Stability against breakup of charges (−1, +2, +3, −2, −2) of masses (10, 3, 1.5, 1, 1) in a plane

Five point charges move in a continuous plane, with H = Σ pᵢ²/2mᵢ + Σᵢ<ⱼ qᵢqⱼ/rᵢⱼ and ħ = 1. Particles 1 to 5 have charges −1, +2, +3, −2, −2 and masses 10, 3, 1.5, 1, 1. E is the bottom of the spectrum, at zero total momentum, with identical particles symmetric in space. Labels such as 12 name groups of particles. Is there a bound state, and by how much?

All bounds are rounded outwards (lower ones down, upper ones up), with T and the required −V rounded up. Percentages come from the printed numbers and, except the first trial function's, are rounded down.

By the HVZ theorem the continuum starts at the lowest breakup into two fragments. A trial energy proves binding only against lower bounds on those. A fragment with no attraction counts as 0, and a pair with attraction −g/r and ν = 1/mᵢ + 1/mⱼ has −2g²/ν. Triples are bounded below by a verified local energy (Barta) or by their pairs, and quadruples by a splitting into triples. Upper bounds come from Gaussians or from their own breakups. Rounded outwards:
12: g = 2, ν = 13/30, energy [−18.462, −18.461]
13: g = 3, ν = 23/30, energy [−23.479, −23.478]
24, 25: g = 4, ν = 4/3, energy −24
34, 35: g = 6, ν = 5/3, energy −43.2
123: [−23.541, −23.478], not shown to be below its pair 13
124, 125: [−28.559, −28.378], at least 18% below its pair 24
134, 135: [−52.651, −52.453], at least 21% below its pair 34
234, 235: [−43.261, −43.200], not shown to be below its pair 34
245: [−27.002, −26.730], at least 11% below its pair 24
345: [−58.563, −58.274], at least 34% below its pair 34
1234, 1235: [−70.305, −61.661]
1245: [−33.328, −28.378]
1345: [−62.742, −58.274]
2345: [−86.585, −74.971]

The breakups, up to symmetry, are:
fragments | their charges | energy
345 + 12 | −1, +1 | [−77.025, −76.735]
134 + 25 | 0, 0 | [−76.651, −76.453]
2345 + 1 | +1, −1 | [−86.585, −74.971]
124 + 35 | −1, +1 | [−71.759, −71.578]
1234 + 5 | +2, −2 | [−70.305, −61.661]
1345 + 2 | −2, +2 | [−62.742, −58.274]
245 + 13 | −2, +2 | [−50.481, −50.208]
234 + 15 | +3, −3 | [−43.261, −43.200]
1245 + 3 | −3, +3 | [−33.328, −28.378]
123 + 45 | +4, −4 | [−23.541, −23.478]
145 + 23 | −5, +5 | 0
The threshold is in [−86.585, −76.735]. If the lowest breakup has oppositely charged fragments, their 1/r tail binds them. So it's enough to get below the breakups whose fragments aren't oppositely charged, which lie at or above −76.651 (134 + 25). The fragments 345 + 12 already do, so the system is bound whatever a trial function gives.

A first trial function is exp(−Σ aᵢⱼrᵢⱼ²), with a₁₂ = 33, a₁₃ = 0.91, a₂₄ = a₂₅ = 1.0, a₃₄ = a₃₅ = 12 and the rest zero. Its kinetic energy is Σaν ≈ (33 × 13/30 + 0.91 × 23/30 + 2 × 1.0 × 4/3 + 2 × 12 × 5/3) ≈ 57.7. Each ⟨1/r⟩ is √(2π/Ω), where Ω is the pair's resistance in a network of conductances aᵢⱼ: Ω₁₂ = 0.02975, Ω₁₃ = 0.3762, Ω₁₄ = Ω₁₅ = 0.4005, Ω₂₃ = 0.3661, Ω₂₄ = Ω₂₅ = 0.3888, Ω₃₄ = Ω₃₅ = 0.07909, Ω₄₅ = 0.1538. The potential energy is −2 × 14.53 − 3 × 4.087 + 4 × 3.961 + 6 × 4.143 − 8 × 4.020 − 12 × 8.913 + 4 × 6.392 ≈ −114.2. The total, about −56.5, is 35% short of −86.585.

Sums of such Gaussians, symmetrized and with every aᵢⱼ locally optimized as a random search adds terms, under a growing cap on their widths, give in ball arithmetic the upper bounds U. Margins are relative, and rounded down.
Gaussians | U | margin below −86.585 | below −76.735 (no proof) | seconds
1 | −64.2 | −25.9% | −16.4% | 0.03
4 | −77.3 | −10.8% | 0.736% | 0.1
12 | −85.0 | −1.84% | 10.7% | 0.5
35 | −87.877 | 1.49% | 14.5% | 1.5
100 | −88.523 | 2.23% | 15.3% | 5.1
300 | −88.640 | 2.37% | 15.5% | 35

U first passes −86.585 with 35 Gaussians. The system is bound, by at least 2.05. A separate splitting of H into triples gives E ≥ −119.85, so the binding energy is at most 43.2.

In the last trial state (⟨1/r⟩ is rounded so as to raise the energy, and ⟨r⟩ is uncertified):
pairs | qᵢqⱼ | ⟨1/r⟩ | ⟨r⟩ | ⟨r⟩ of the pair alone
12 | −2 | 13.767 | 0.149 | 0.108
13 | −3 | 11.219 | 0.179 | 0.128
14, 15 | +2 | 7.4251 | 0.217 | –
23 | +6 | 6.4478 | 0.223 | –
24, 25 | −4 | 9.1508 | 0.209 | 0.167
34, 35 | −6 | 11.362 | 0.181 | 0.139
45 | +4 | 6.2698 | 0.252 | –
Its potential energy is thus V ≤ −177.27, and its kinetic energy is found to be T ≤ 38.060/m₁ + 37.129/m₂ + 40.801/m₃ + 22.629/m₄ + 22.629/m₅. For other masses the same state, best dilated, gives E ≤ −V²/(4T). That proves binding if it's below each breakup whose fragments don't have opposite charges, since a 1/r tail binds any that do. For a fragment of three or more, lighter particles keep the lower bound, and ones f times as heavy at worst multiply it by f. For example:
change | T | E ≤ | those breakups ≥ | verdict
m₁ × 0.8 | 89.593 | −87.68 | −76.66 (134 + 25) | bound
m₁ × 1.25 | 87.880 | −89.39 | −89.82 (134 + 25) | undecided
m₂ × 0.8 | 91.736 | −85.63 | −75.24 (134 + 25) | bound
m₂ × 1.25 | 86.166 | −91.17 | −77.92 (134 + 25) | bound
m₃ × 0.8 | 95.442 | −82.31 | −76.66 (134 + 25) | bound
m₃ × 1.25 | 83.201 | −94.42 | −89.82 (134 + 25) | bound
m₄ × 0.8 | 94.299 | −83.31 | −76.66 (134 + 25) | bound
m₄ × 1.25 | 84.116 | −93.39 | −89.82 (134 + 25) | bound
m₄ and m₅ × 0.8 | 99.956 | −78.59 | −72.87 (134 + 25) | bound
m₄ and m₅ × 1.25 | 79.590 | −98.70 | −94.05 (134 + 25) | bound
At the original masses it's enough that −V ≥ 175.22 > √(4 × 88.641 × 86.585). The repulsions add up to at most 93.47 and can only raise thresholds, so they could all be 2.1% stronger.